Handy–Bessis bounds for the potential 2r² + r⁶ (three dimensions, ℓ = 0)

A particle in three dimensions has H = p² + V(r), with V = 2r² + r⁶ and ħ = 2m = 1. Its angular momentum is ℓ = 0. Bound the lowest level of this sector, E₀.

Bounds, including derived ones, are rounded outwards (lower ones down, upper ones up). Widths come from the printed numbers.

The reduced radial function u obeys −u″ + Uu = Eu, with U = V, and vanishes at the origin like r. The lowest state has no node, so μₜ = ∫rᵗ Gu dr, with G = r, are the moments of a positive measure. For a test function Gh, (H − E)Gh = GR with
  R = −h″ − 2r⁻¹h′ + (r⁶ + 2r² − E)h.
At E = E₀, ∫GRu dr = 0. Taking h = rᵗ gives
  μₜ₊₆ + 2μₜ₊₂ − Eμₜ − t(t + 1)μₜ₋₂ = 0
With μ₀ = 1, in terms of E, μ₁, μ₋₁, μ₂, μ₃, μ₄ and μ₅,
  μ₆ = E − 2μ₂
  μ₇ = Eμ₁ + 2μ₋₁ − 2μ₃
  μ₈ = 6 + Eμ₂ − 2μ₄
  μ₉ = 12μ₁ + Eμ₃ − 2μ₅

Their Hankel matrix must be positive, also when weighted by r⁻¹. For instance,
  μ₄μ₆ − μ₅² = Eμ₄ − 2μ₂μ₄ − μ₅² ≥ 0
  μ₅μ₇ − μ₆² = −E² + 4Eμ₂ + Eμ₁μ₅ − 4μ₂² − 2μ₃μ₅ + 2μ₅μ₋₁ ≥ 0
Where that fails, some h has R > 0, which the integral above forbids at E₀. At E = 4,
  h = r² − 4r + 4.1
  h′ = 2r − 4
  h″ = 2
  R = r⁸ − 4r⁷ + 4.1r⁶ + 2r⁴ − 8r³ + 4.2r² + 16r − 22.4 + 8r⁻¹
R is positive for r > 0, with minimum 0.18 at r ≈ 0.754. As h > 0 too, the local energy E + R/h exceeds E, and E₀ > 4 (Barta).
At E = 6.2,
  h = r⁴ − 5.4r³ + 9r² − 3r − 2.74
  h′ = 4r³ − 16.2r² + 18r − 3
  h″ = 12r² − 32.4r + 18
  R = r¹⁰ − 5.4r⁹ + 9r⁸ − 3r⁷ − 0.74r⁶ − 10.8r⁵ + 11.8r⁴ + 27.48r³ − 81.28r² + 83.4r − 37.012 + 6r⁻¹
R is positive for r > 0, with minimum 0.16 at r ≈ 1.25. Here h changes sign at r ≈ 1.72. Kept only where h < 0, so that hR < 0, the test function is a trial state of energy below E, so E₀ < 6.2.
The table has the best bounds found as more moments are used, each with an exactly checked h. Diagonalization guides the search for E. The interval's width is relative to the first excitation energy in this sector, E₁ − E₀ ≈ 11.3.

moments up to | matrix size | E₀ | width | seconds
r⁶ | 4 | ≥ −0.1 | — | 0.04
r⁸ | 5 | ≥ 4.3 | — | 0.06
r¹⁰ | 6 | [4.9, 6.04] | 0.10 | 0.09
r¹² | 7 | [5.61, 5.81] | 0.018 | 0.1
r¹⁴ | 8 | [5.669, 5.712] | 0.0038 | 0.1
r¹⁶ | 9 | [5.676, 5.6881] | 0.0011 | 0.1
r²⁰ | 11 | [5.68459, 5.68511] | 4.6×10⁻⁵ | 0.2
r²⁴ | 13 | [5.685004, 5.685027] | 2.0×10⁻⁶ | 0.3
r²⁸ | 15 | [5.6850207, 5.6850216] | 8.0×10⁻⁸ | 0.5

With moments up to r¹⁰: without the matrix weighted by r⁻¹, only E₀ ≥ 4.0 is found. Any positive factor may multiply both the measure and the test function, which changes the recursion. With moments up to r¹⁰, and factors scaled to the diagonalized state's size:

factor | E₀ | width
exp(−r) | [5.44, 7.3] | 0.16
exp(−2r) | [5.1, 7.2] | 0.19
exp(−5r) | [5.0, 8.2] | 0.28
exp(−0.5r²) | [5.59, 6.17] | 0.051
exp(−r²) | [5.38, 5.83] | 0.040
exp(−3r²) | [−2.4, 8.1] | 0.93

With the factor exp(−r²),
  R = −h″ + (4r − 2r⁻¹)h′ + (r⁶ − 2r² + 6 − E)h
  μₜ₊₆ − 2μₜ₊₂ + [2(2t + 3) − E]μₜ − t(t + 1)μₜ₋₂ = 0
At E = 5.66,
  h = r⁶ − 3.5r⁵ + 3.8r⁴ − 2.8r³ + 1.4r² − 0.24r + 6.5
  h′ = 6r⁵ − 17.5r⁴ + 15.2r³ − 8.4r² + 2.8r − 0.24
  h″ = 30r⁴ − 70r³ + 45.6r² − 16.8r + 2.8
  R = r¹² − 3.5r¹¹ + 3.8r¹⁰ − 2.8r⁹ − 0.6r⁸ + 6.76r⁷ + 23.24r⁶ − 65.59r⁵ + 17.292r⁴ + 70.928r³ − 77.324r² + 32.5584r − 6.19 + 0.48r⁻¹
R is positive for r > 0, with minimum 0.014 at r ≈ 0.566. Also h > 0, so E₀ > 5.66.
At E = 5.9,
  h = r⁴ + 4r³ − 4r² − 0.2r − 19.2
  h′ = 4r³ + 12r² − 8r − 0.2
  h″ = 12r² + 24r − 8
  R = r¹⁰ + 4r⁹ − 4r⁸ − 0.2r⁷ − 21.2r⁶ − 8r⁵ + 24.1r⁴ + 48.8r³ − 14r² − 48.82r + 22.08 + 0.4r⁻¹
R is positive for r > 0, with minimum 0.17 at r ≈ 0.665. Here h changes sign at r ≈ 1.77, so E₀ < 5.9.

moments up to | E₀ with this factor | width | seconds
r⁶ | ≥ 4.9 | — | 0.06
r⁸ | [4.9, 6.5] | 0.14 | 0.07
r¹⁰ | [5.38, 5.83] | 0.040 | 0.08
r¹² | [5.670, 5.77] | 0.0088 | 0.1
r¹⁴ | [5.670, 5.6900] | 0.0018 | 0.1
r¹⁶ | [5.6831, 5.6867] | 3.2×10⁻⁴ | 0.1
r²⁰ | [5.68489, 5.685044] | 1.4×10⁻⁵ | 0.2
r²⁴ | [5.6850182, 5.6850233] | 4.5×10⁻⁷ | 0.3
r²⁸ | [5.6850210, 5.6850213] | 2.7×10⁻⁸ | 0.4

Perturbation theory about the oscillator 4r², whose lowest state is r exp(−r²), multiplies that state by 1 + h₁ + h₂ + …, with
  h₁ = (−9r² − 42r⁴ − 16r⁶)/384
  h₂ = (450855r² + 180585r⁴ + 70980r⁶ + 28260r⁸ + 9024r¹⁰ + 1280r¹²)/1474560
Its partial sums, of the terms as rounded, compare with the best bounds on E₀ as follows.

order | energy term | sum | (sum − nearer bound)/(E₁ − E₀)
0 and 1 | 393/64 ≈ 6.141 | 6.141 | 0.040
2 | ≈ −1.835 | 4.306 | −0.12
3 | ≈ 8.951 | 13.257 | 0.67
4 | ≈ −72.050 | −58.793 | −5.7
5 | ≈ 848.530 | 789.737 | 69

Let E* be the lowest level for ℓ = 1. With test functions r² exp(−r²) h,
  R = −h″ + (4r − 4r⁻¹)h′ + (r⁶ − 2r² + 10 − E)h
  μₜ₊₆ − 2μₜ₊₂ + [2(2t + 5) − E]μₜ − t(t + 3)μₜ₋₂ = 0
  μ₆ = −10 + E + 2μ₂
  μ₇ = −14μ₁ + Eμ₁ + 4μ₋₁ + 2μ₃
  μ₈ = 10 − 18μ₂ + Eμ₂ + 2μ₄
At E = 10.1,
  h = r⁴ − 4.3r³ + 5.4r² − 3.2r + 3.6
  h′ = 4r³ − 12.9r² + 10.8r − 3.2
  h″ = 12r² − 25.8r + 10.8
  R = r¹⁰ − 4.3r⁹ + 5.4r⁸ − 3.2r⁷ + 1.6r⁶ + 8.6r⁵ + 5.1r⁴ − 44.77r³ + 7.46r² + 64.92r − 54.36 + 12.8r⁻¹
R is positive for r > 0, with minimum 0.048 at r ≈ 1.14. Also h > 0, so E* > 10.1.
At E = 11,
  h = r² − 1.2r − 1.1
  h′ = 2r − 1.2
  h″ = 2
  R = r⁸ − 1.2r⁷ − 1.1r⁶ − 2r⁴ + 2.4r³ + 9.2r² − 3.6r − 8.9 + 4.8r⁻¹
R is positive for r > 0, with minimum 0.097 at r ≈ 0.737. Here h changes sign at r ≈ 1.81, so E* < 11.
Moments up to r²⁸ put E* in [10.4016576, 10.4016579], and E* − E₀ in [4.7166363, 4.7166369].